A Landau-level droplet of 20 bosons at L = 14 with V₀ and V₂ repulsion: bounds from pair numbers

20 bosons in the plane are restricted to one Landau level, with orbitals of angular momentum 0, 1, 2, … and total angular momentum L = 14, which leaves 135 states. A pair of relative angular momentum m (even) has the energy V_m = 1 at m = 0, 0.5 at m = 2 and 0 beyond. Bound the least interaction energy E.

After allowing for any numerical error, bounds are rounded outwards (lower ones down, upper ones up).

The energy is Σ V_m n_m, where n_m ≥ 0 is the mean number of pairs with that m, so conditions on the n_m bound it from below. The m of the 190 pairs sum to 20/2 times the part of L that isn't in the centre of mass, so Σ m n_m ≤ 20·14/2 = 140, a mean m ≤ 14/19. The optimum, on the convex hull of V_m, is n₀ = 155 and n₄ = 35, with V₀ = 1 and V₄ = 0, so E ≥ 155·1 + 35·0 → 155.00.

The guiding-centre structure factor at wave number √x is a mean square. Averaged over directions, that says S(x) = 10 exp(x/2) + Σ n_m L_m(x) ≥ 0, with Laguerre's L_m. That optimum satisfies this at all 19 points tried, so nothing is gained.

From above, the best single configuration, in the orbitals 0¹³ 2⁷ (exponents are occupations), has n₀, n₂, …, n₁₄ ≈ 131.38, 50.75, 7.88, 0, 0, 0, 0, 0 and, from all its unrounded n_m, E ≤ 156.75. Diagonalization gives 132.88, 44.23, 12.88, 0, 0, 0, 0, 0 and E ≤ 155.01. So the pair bound is already sharp, to within 10⁻⁶ before rounding.

For L = 11 to 16, the best of these methods, rerun at each L, put E in [162.50, 162.51], [160.00, 160.01], [157.50, 157.51], [155.00, 155.01], [152.50, 152.51], [150.00, 150.01]. So it falls strictly on reaching L = 12, 13, 14, 15 and 16, where the lowest state can't be a centre-of-mass excitation.